Weighted clusters for the spin-1/2 Heisenberg model in a field on the pyrochlore lattice, h = 2

Spins 1/2 sit on the infinite pyrochlore lattice (corner-sharing tetrahedra). Its 3D cell has four sites (A1 to A4), and A2(0,0,−1) is A2 shifted by (0,0,−1) cells. Each cell's twelve bonds are equivalent, with J = 1: A1–A2, A1–A2(0,0,−1), A1–A3, A1–A3(1,0,0), A1–A4, A1–A4(0,1,0), A2–A3, A2–A3(1,0,1), A2–A4, A2–A4(0,1,1), A3–A4, A3–A4(−1,1,0).
H = Σ J Sᵢ·Sⱼ − h Σ Sᶻᵢ counts each bond once, with h = 2 and ħ = 1. Bound the ground-state energy per site, e.

Bounds are rounded outwards (lower ones down, upper ones up), and a tiny safety margin can shift even round values. Unless stated otherwise, gaps and percentages come from the printed numbers.

Let c be the mean of ⟨S·S⟩ over the bonds and m that of ⟨Sᶻ⟩ over the sites. Then e = 3c − 2m. Let each bond take the field (1/3)|J| from each end. One bond splits by its total Sᶻ, with levels −0.75, 0.25, −1/12, 7/12. Term by term, e ≥ −3 × 0.75 = −2.2500.

Any state bounds e from above. These repeat a unit along the given cell vectors, perhaps with commuting or disjoint gates on top, so that interval arithmetic can evaluate them on the infinite lattice.
optimized unit | repeated by | e ≤
four unentangled spins | (1,0,0) (0,1,0) (0,0,1) | −0.5 + 10⁻⁶
four spins with 12 commuting gates exp(−iθSᶻSᶻ), one a bond, in local axes | (1,0,0) (0,1,0) (0,0,1) | −0.6322
one 16-site cluster | (1,1,1) (1,−1,1) (1,−1,−1) | −0.6259
one 16-site cluster joined by four 4-site gates | (1,1,1) (1,−1,1) (1,−1,−1) | −0.6495

For Anderson's cluster bound, spread one cell's total couplings, 12 for c and −8 for m, over the matching terms in a cluster, to make an operator W. Averaged over its symmetry copies, ⟨W⟩ = 4e in the ground state, so e ≥ λ/4 for its lowest eigenvalue λ. The weights can be tuned, and other terms added with weights that cancel over equivalent places, since neither changes that average. These are six of 42 clusters tried with tuned weights, each the best trade-off of bound and simplicity in its size range, except V, picked as a weaker contrast:
I, a tetrahedron: A1, A2, A3, A4
II, A1 with its six neighbours: A1, A2, A3, A4, A2(0,0,−1), A3(1,0,0), A4(0,1,0)
III, A1 with its six neighbours and two further sites: A1, A2(0,0,−1), A3(1,0,0), A4(0,1,0), A2, A3, A4, A3(0,0,−1), A4(0,0,−1)
IV, a bond with its eight neighbours and two further sites: A1, A2, A3, A4, A1(0,0,1), A2(0,0,−1), A3(1,−1,0), A4(−1,1,0), A3(1,0,0), A4(0,1,0), A3(1,0,1), A4(0,1,1)
V, a hexagon with six of its twelve neighbours: A1, A2, A3(1,0,1), A1(1,0,1), A2(1,0,0), A3(1,0,0), A3, A1(1,0,0), A1(0,0,1), A2(0,0,−1), A2(1,0,1), A3(2,0,1)
VI, a hexagon with eight of its twelve neighbours: A1, A2, A3(1,0,1), A1(1,0,1), A2(1,0,0), A3(1,0,0), A4, A4(0,1,1), A3, A1(0,0,1), A4(0,1,0), A4(1,0,1), A2(0,0,−1), A2(1,0,1)

The table has certified lower bounds on e, with the number of free weights in brackets. The gap is from a row's best bound to the best trial state's energy, relative to that energy's magnitude, 0.6495.
cluster | sites | bonds | equal weights | tuned weights | added pair terms | added three-site terms | gap | seconds
I | 4 | 6 | −0.7501 | none free | none free | none free | 15% | <0.1
II | 7 | 12 | −0.8393 | −0.7365 (2) | −0.7336 (4) | −0.7331 (7) | 13% | 0.6
III | 9 | 15 | −0.9189 | −0.7329 (14) | −0.7316 (44) | −0.7254 (159) | 12% | 3
IV | 12 | 20 | −0.8433 | −0.7216 (11) | −0.7196 (43) | −0.7118 (192) | 9.6% | 45
V | 12 | 18 | −1.0177 | −0.9010 (2) | −0.8980 (6) | −0.8967 (15) | 38% | 3
VI | 14 | 26 | −0.8848 | −0.7180 (19) | −0.7151 (97) | not run | 10% | 30
On IV, tuned weights close 63% of the gap from −0.8433, added pair terms 1.0% and added three-site terms 4.0%. The 9 sites of III beat the 12 of V by 0.1713.

Number the sites of IV from 1 to 12. Each row's terms share its weight evenly.
for | terms | equal weight | mean in a ground state of that W | tuned weight
c | 1–2 | 0.6 | −0.205 | 1.221
c | 1–3, 1–4, 2–3, 2–4 | 2.4 | −0.205 | 3.678
c | 1–6, 2–5 | 1.2 | −0.056 | 1.267
c | 1–9, 1–10, 2–11, 2–12 | 2.4 | −0.056 | 2.534
c | 3–4 | 0.6 | −0.205 | 0.701
c | 3–8, 4–7 | 1.2 | −0.167 | 0.067
c | 5–11, 5–12, 6–9, 6–10 | 2.4 | −0.250 | 1.688
c | 9–10, 11–12 | 1.2 | −0.250 | 0.844
m | 1, 2 | −4/3 | 0.065 | −3.415
m | 3, 4 | −4/3 | 0.065 | −1.63
m | 5, 6 | −4/3 | 0.145 | −0.982
m | 7, 8 | −4/3 | 0.435 | −0.009
m | 9, 10, 11, 12 | −8/3 | 0.145 | −1.964
Equal weights let m be 0.065 on site 3 but 0.435 on the equivalent site 7. Tuning gives these two terms the weights −0.82 and −0.0045, and both means become 0.154 in a mixture of the tuned W's lowest states. For total Sᶻ = 0, 1, 2, 3, 4, W's lowest levels are −2.8831, −2.8860, −2.8866, −2.8769, −2.8680, and no other sector goes below the least of them. With these rounded weights, interval Cholesky factorization proves W ≥ −2.8866, so e ≥ −0.7217. The table's −0.7216 comes from a separate certificate, with the weights tuned to seven decimals.

That optimum still tells apart operators that the lattice makes equivalent. Added terms equalize the sets (a), (b) and (c) in turn, each the best of up to four tried, using seven of the 32 further free weights.
set | added terms | mean just before its turn | weight
(a) | Sᶻ₁Sᶻ₅, Sᶻ₂Sᶻ₆ | 0.033 | −0.001
(a) | Sᶻ₃Sᶻ₇, Sᶻ₄Sᶻ₈ | −0.032 | −0.043
(a) | Sᶻ₃Sᶻ₉, Sᶻ₃Sᶻ₁₁, Sᶻ₄Sᶻ₁₀, Sᶻ₄Sᶻ₁₂ | 0.029 | 0.044
(b) | SˣSˣ + SʸSʸ on 1–7, 1–8, 2–7, 2–8 | 0.034 | −0.158
(b) | SˣSˣ + SʸSʸ on 1–11, 1–12, 2–9, 2–10 | −0.001 | −0.104
(b) | SˣSˣ + SʸSʸ on 3–5, 3–6, 4–5, 4–6 | 0.005 | 0.109
(b) | SˣSˣ + SʸSʸ on 3–10, 3–12, 4–9, 4–11 | 0.033 | 0.153
(c) | SˣSˣ + SʸSʸ on 1–5, 2–6 | 0.044 | −0.082
(c) | SˣSˣ + SʸSʸ on 3–7, 4–8 | 0.028 | −0.088
(c) | SˣSˣ + SʸSʸ on 3–9, 3–11, 4–10, 4–12 | 0.059 | 0.17
The 13 earlier weights are now 1.22, 3.757, 1.277, 2.569, 0.672, 0.036, 1.651, 0.818, −3.481, −1.639, −0.958, −0.004, −1.918. With this rounding, W ≥ −2.8826, so e ≥ −0.7207, a gain of 0.001. With unrounded weights, the three steps bring 22%, 29% and 50% of the gain (101% in all, owing to rounding). The table's −0.7196 comes from a separate certificate, with all 43 free weights tuned to seven decimals.

The best lower bound is the table's entry for IV with added three-site terms, whose certificate isn't printed. So −0.7118 ≤ e ≤ −0.6495, which is 0.1495 to 0.2118 below the unentangled state's −0.5. Diagonalizing 16 sites with periods (1,1,1) (1,−1,1) (1,−1,−1) gives an uncertified −0.6758.
uncertified mean | optimum of cluster IV | best trial state | difference × coefficient in e
c | −0.1246 | −0.0499 | 0.2241
m | 0.1690 | 0.2500 | −0.1620
The last column adds up to 0.0621, which differs from cluster IV's gap of 0.0623 owing to rounding.

Retuning cluster IV, without added terms, at other values of h gives these bounds, beside its uncertified means:
h | e ≥ | c | m
0.5 | −0.5735 | −0.18 | 0.04
1 | −0.6027 | −0.17 | 0.08
1.5 | −0.6525 | −0.16 | 0.12
2.5 | −0.8299 | −0.06 | 0.26
3 | −0.9641 | −0.05 | 0.27
4 | −1.2501 | 0.03 | 0.34
Used as a trial state at another h, the original ground state has energy e + (−m)(h − 2), which can't be below that row's bound. Since e ≤ −0.6495, h = 4 gives m ≤ (−1.2501 + 0.6495)/(−2) ≤ 0.301 and h = 0.5 gives m ≥ (−0.5735 + 0.6495)/1.5 ≥ 0.050.